Power iteration with two-sided bounds for two bosons and an impurity on the complete graph of five sites

The bonds ⟨ij⟩ are 1–2, 1–3, 1–4, 1–5, 2–3, 2–4, 2–5, 3–4, 3–5, 4–5. Two bosons hop with amplitude −t and an impurity with −t′. Two bosons on one site have energy U, and each boson on the impurity's site adds V. Enclose the lowest eigenvalue E₀ for
  (a) t = 1; t′ = 4; U = 4; V = 1
  (b) t = 1; t′ = 3; U = 4; V = −4
  (c) t = 2; t′ = 2; U = −2; V = 1
  (d) t = 3; t′ = 4; U = 8; V = 1

Bounds are rounded outwards (lower ones down, upper ones up). Percentages come from the rounded numbers as printed.

(a) Let ψ depend on the particles' sites, in the order named. No off-diagonal element is positive, so by Perron–Frobenius some ground state is nonnegative and has every symmetry. Up to the site permutations (1 2 3 4 5) and (1 2), and exchanging the bosons, the amplitudes (with their weights) are ψ₁ on [1,1,1] (5), ψ₂ on [1,1,2] (20), ψ₃ on [1,2,1] (40), ψ₄ on [1,2,3] (60). The weight w counts the configurations that share an amplitude. H is symmetric for the squared norm Σ wψ², and ⟨H⟩ = Σ wψ(Hψ)/Σ wψ². On the amplitudes, H acts as
  (Hψ)₁ = 6ψ₁ − 16ψ₂ − 8ψ₃
  (Hψ)₂ = −4ψ₁ − 8ψ₂ − 2ψ₃ − 6ψ₄
  (Hψ)₃ = −ψ₁ − ψ₂ − 6ψ₃ − 15ψ₄
  (Hψ)₄ = −2ψ₂ − 10ψ₃ − 12ψ₄

For any positive ψ, E₀ lies between the least and the greatest ratio Hψ/ψ (Collatz–Wielandt), taken entry by entry. A well-chosen constant minus H amplifies the ground state. Apply −1 − H repeatedly, removing common factors. Each row gives valid bounds, rounded outwards, with the first entry that sets each, and the best are kept:
ψ | Hψ | least ratio | greatest ratio
(1, 1, 1, 1) | (−18, −20, −23, −24) | −24.0000 (ψ₄) | −18.0000 (ψ₁)
(17, 19, 22, 23) | (−378, −402, −513, −534) | −23.3182 (ψ₃) | −21.1578 (ψ₂)
(361, 383, 491, 511) | (−7890, −8556, −11355, −11808) | −23.1263 (ψ₃) | −21.8559 (ψ₁)
The last ψ has ⟨H⟩ = −664825890/28895885 ≤ −23.0076.

Hence −23.1263 ≤ E₀ ≤ −23.0076, a gap of 0.52% of the trial energy's depth below the best unsymmetrized configuration (at 0). Numerically (uncertified) E₀ ≈ −23.0141, so the lower bound has 95% of the slack.

(b) Now
  (Hψ)₁ = −4ψ₁ − 12ψ₂ − 8ψ₃
  (Hψ)₂ = −3ψ₁ − 5ψ₂ − 2ψ₃ − 6ψ₄
  (Hψ)₃ = −ψ₁ − ψ₂ − 10ψ₃ − 12ψ₄
  (Hψ)₄ = −2ψ₂ − 8ψ₃ − 10ψ₄

Apply −2 − H repeatedly:
ψ | Hψ | least ratio | greatest ratio
(1, 1, 1, 1) | (−24, −16, −24, −20) | −24.0000 (ψ₁) | −16.0000 (ψ₂)
(11, 7, 11, 9) | (−216, −144, −236, −192) | −21.4546 (ψ₃) | −19.6363 (ψ₁)
(97, 65, 107, 87) | (−2024, −1352, −2276, −1856) | −21.3334 (ψ₄) | −20.8000 (ψ₂)
The last ψ has ⟨H⟩ = (−981640 − 1757600 − 9741280 − 9688320)/(47045 + 84500 + 457960 + 454140) ≤ −21.2417.

Hence −21.3334 ≤ E₀ ≤ −21.2417, a gap of 0.53% of the trial energy's depth below the best unsymmetrized configuration (at −4). Numerically E₀ ≈ −21.2438, so the lower bound has 98% of the slack.

(c) Now
  (Hψ)₁ = −8ψ₂ − 16ψ₃
  (Hψ)₂ = −2ψ₁ − 8ψ₂ − 4ψ₃ − 12ψ₄
  (Hψ)₃ = −2ψ₁ − 2ψ₂ − 7ψ₃ − 12ψ₄
  (Hψ)₄ = −4ψ₂ − 8ψ₃ − 12ψ₄

Apply −3 − H repeatedly:
ψ | Hψ | least ratio | greatest ratio
(1, 1, 1, 1) | (−24, −26, −23, −24) | −26.0000 (ψ₂) | −23.0000 (ψ₃)
(21, 23, 20, 21) | (−504, −558, −480, −504) | −24.2609 (ψ₂) | −24.0000 (ψ₁)
(147, 163, 140, 147) | (−3544, −3922, −3364, −3536) | −24.1089 (ψ₁) | −24.0285 (ψ₃)
The last ψ has ⟨H⟩ = (−2604840 − 12785720 − 18838400 − 31187520)/(108045 + 531380 + 784000 + 1296540) ≤ −24.0504.

Hence −24.1089 ≤ E₀ ≤ −24.0504, a gap of 0.27% of the trial energy's depth below the best unsymmetrized configuration (at −2). Numerically E₀ ≈ −24.0505, so the lower bound has over 99% of the slack.

(d) Now
  (Hψ)₁ = 10ψ₁ − 16ψ₂ − 24ψ₃
  (Hψ)₂ = −4ψ₁ − 4ψ₂ − 6ψ₃ − 18ψ₄
  (Hψ)₃ = −3ψ₁ − 3ψ₂ − 12ψ₃ − 21ψ₄
  (Hψ)₄ = −6ψ₂ − 14ψ₃ − 20ψ₄

Apply 4 − H repeatedly:
ψ | Hψ | least ratio | greatest ratio
(1, 1, 1, 1) | (−30, −32, −39, −40) | −40.0000 (ψ₄) | −30.0000 (ψ₁)
(34, 36, 43, 44) | (−1268, −1330, −1650, −1698) | −38.5910 (ψ₄) | −36.9444 (ψ₂)
(702, 737, 911, 937) | (−26636, −28088, −34926, −35916) | −38.3381 (ψ₃) | −37.9430 (ψ₁)
The last ψ has ⟨H⟩ = −3799410440/99202380 ≤ −38.2995.

Hence −38.3381 ≤ E₀ ≤ −38.2995, a gap of 0.10% of the trial energy's depth below the best unsymmetrized configuration (at 0). Numerically E₀ ≈ −38.2998, so the lower bound has over 99% of the slack.